Quenched free energy of a disordered three-state Potts chain in fields

Each site of an infinite chain has one of three colours. A step adds a site, with weight u, v or w for its colour, times x if it repeats the last one. Steps are independently of type A with (v, w) = (5, 1) or B with (v, w) = (1, 5), equally likely, and x = 3 and u = 1 throughout. Bound γ = lim ⟨ln Z⟩/N = −βf per step.

Bounds are rounded outwards (lower ones down, upper ones up), as are the least and greatest ratios below. Gaps come from the printed numbers.

The state is the last colour. From the old state (row) to the new (column), the transfer matrices are A = [3 5 1; 1 15 1; 1 5 3] and B = [3 1 5; 1 3 5; 1 1 15].

By Jensen, averaging Z itself bounds γ from above: (1/2)A + (1/2)B = [3 3 3; 1 9 3; 1 3 9] has the characteristic polynomial λ³ − 21λ² + 120λ − 180 and top eigenvalue (15 + √105)/2 ≈ 12.6235, so γ ≤ 2.5356. Multiplying each type's matrix by some c > 0 only adds ⟨ln c⟩ to γ, but can improve this annealed bound (Morita). Here that gains nothing. Such weights on runs of 2, 3 and 4 steps give 2.5175, 2.51608 and 2.515931. From below, ln Z is convex in the entries' logarithms, so each entry may be replaced by its geometric mean: [3 2.23607 2.23607; 1 6.70820 2.23607; 1 2.23607 6.70820] has eigenvalue 9.6198, and γ ≥ 2.2638.

End the product of matrices with the column e = (1, 1, 2), which doesn't change γ. A step M after the k steps W multiplies Z by a weighted mean of the ratios of WMe's components to We's, whatever came earlier. So the mean logarithms of the least and greatest ratio bound γ.
k = 0: Ae = (10, 18, 12): 6 to 18; Be = (14, 14, 32): 14 to 16. So (1/2) ln 6 + (1/2) ln 14 ≤ γ ≤ (1/2) ln 18 + (1/2) ln 16, or 2.215 ≤ γ ≤ 2.832.
k = 1: AAe = (132, 292, 136): 34/3 to 146/9; ABe = (144, 256, 180): 128/9 to 15; BAe = (108, 124, 208): 13/2 to 62/7; BBe = (216, 216, 508): 108/7 to 127/8. So (1/4) ln(34/3) + (1/4) ln(128/9) + (1/4) ln(13/2) + (1/4) ln(108/7) ≤ γ ≤ (1/4) ln(146/9) + (1/4) ln 15 + (1/4) ln(62/7) + (1/4) ln(127/8), or 2.422 ≤ γ ≤ 2.611.
k = 2: AAAe = (1992, 4648, 2000): 250/17 to 1162/73; AABe = (1892, 4164, 1964): 1041/73 to 491/34; ABAe = (1152, 2176, 1352): 338/45 to 17/2; ABBe = (2236, 3964, 2820): 991/64 to 47/3; BAAe = (1368, 1688, 2464): 154/13 to 422/31; BABe = (1588, 1812, 3100): 453/31 to 775/52; BBAe = (1488, 1520, 3352): 838/127 to 190/27; BBBe = (3404, 3404, 8052): 851/54 to 15.851. The unrounded ratios give 2.487 ≤ γ ≤ 2.545.
k = 3: AAAAe = (31216, 73712, 31232): 15.616 to 15.859; AAABe = (28460, 66316, 28604): 14.267 to 14.302; AABAe = (15688, 35144, 16088): 8.191 to 8.440; AABBe = (29348, 64516, 30516): 15.493 to 15.538; ABAAe = (15008, 29152, 17200): 12.721 to 911/68; ABABe = (16924, 31868, 19948): 14.645 to 14.755; ABBAe = (15416, 27640, 19144): 6.788 to 6.973; ABBBe = (35284, 62516, 44580): 15.770 to 743/47; BAAAe = (20624, 25936, 36640): 1145/77 to 15.365; BAABe = (19660, 24204, 35516): 14.338 to 14.414; BABAe = (12392, 14440, 23608): 7.615 to 7.970; BABBe = (24772, 28228, 48500): 15.578 to 485/31; BBAAe = (18112, 18752, 40016): 11.937 to 1172/95; BBABe = (22076, 22524, 49900): 14.818 to 14.887; BBBAe = (22744, 22808, 53288): 6.617 to 6.701; BBBBe = (53876, 53876, 127588): 15.827 to 15.846. The unrounded ratios give 2.507 ≤ γ ≤ 2.525.

Gaps are relative to the plain annealed bound's excess over the last row's midpoint, 0.0197.
k | sequences | γ ≥ | γ ≤ | gap | time
3 | 16 | 2.507 | 2.525 | 91% | <0.01 s
4 | 32 | 2.5132 | 2.5186 | 27% | <0.01 s
5 | 64 | 2.5151 | 2.5168 | 8.6% | <0.01 s
6 | 128 | 2.51567 | 2.51616 | 2.5% | <0.01 s
7 | 256 | 2.51583 | 2.51599 | 0.81% | <0.01 s
8 | 512 | 2.515891 | 2.515937 | 0.23% | <0.01 s
10 | 2,048 | 2.5159120 | 2.5159163 | 0.022% | 0.01 s
12 | 8,192 | 2.51591398 | 2.51591438 | 0.0020% | 0.05 s

The periodic chain AB = [15 19 55; 19 47 95; 11 19 75] grows at 2.3740 per step, below γ. Long pure stretches, with eigenvalues (19 + √161)/2 and (19 + √161)/2, give 2.7628, above γ.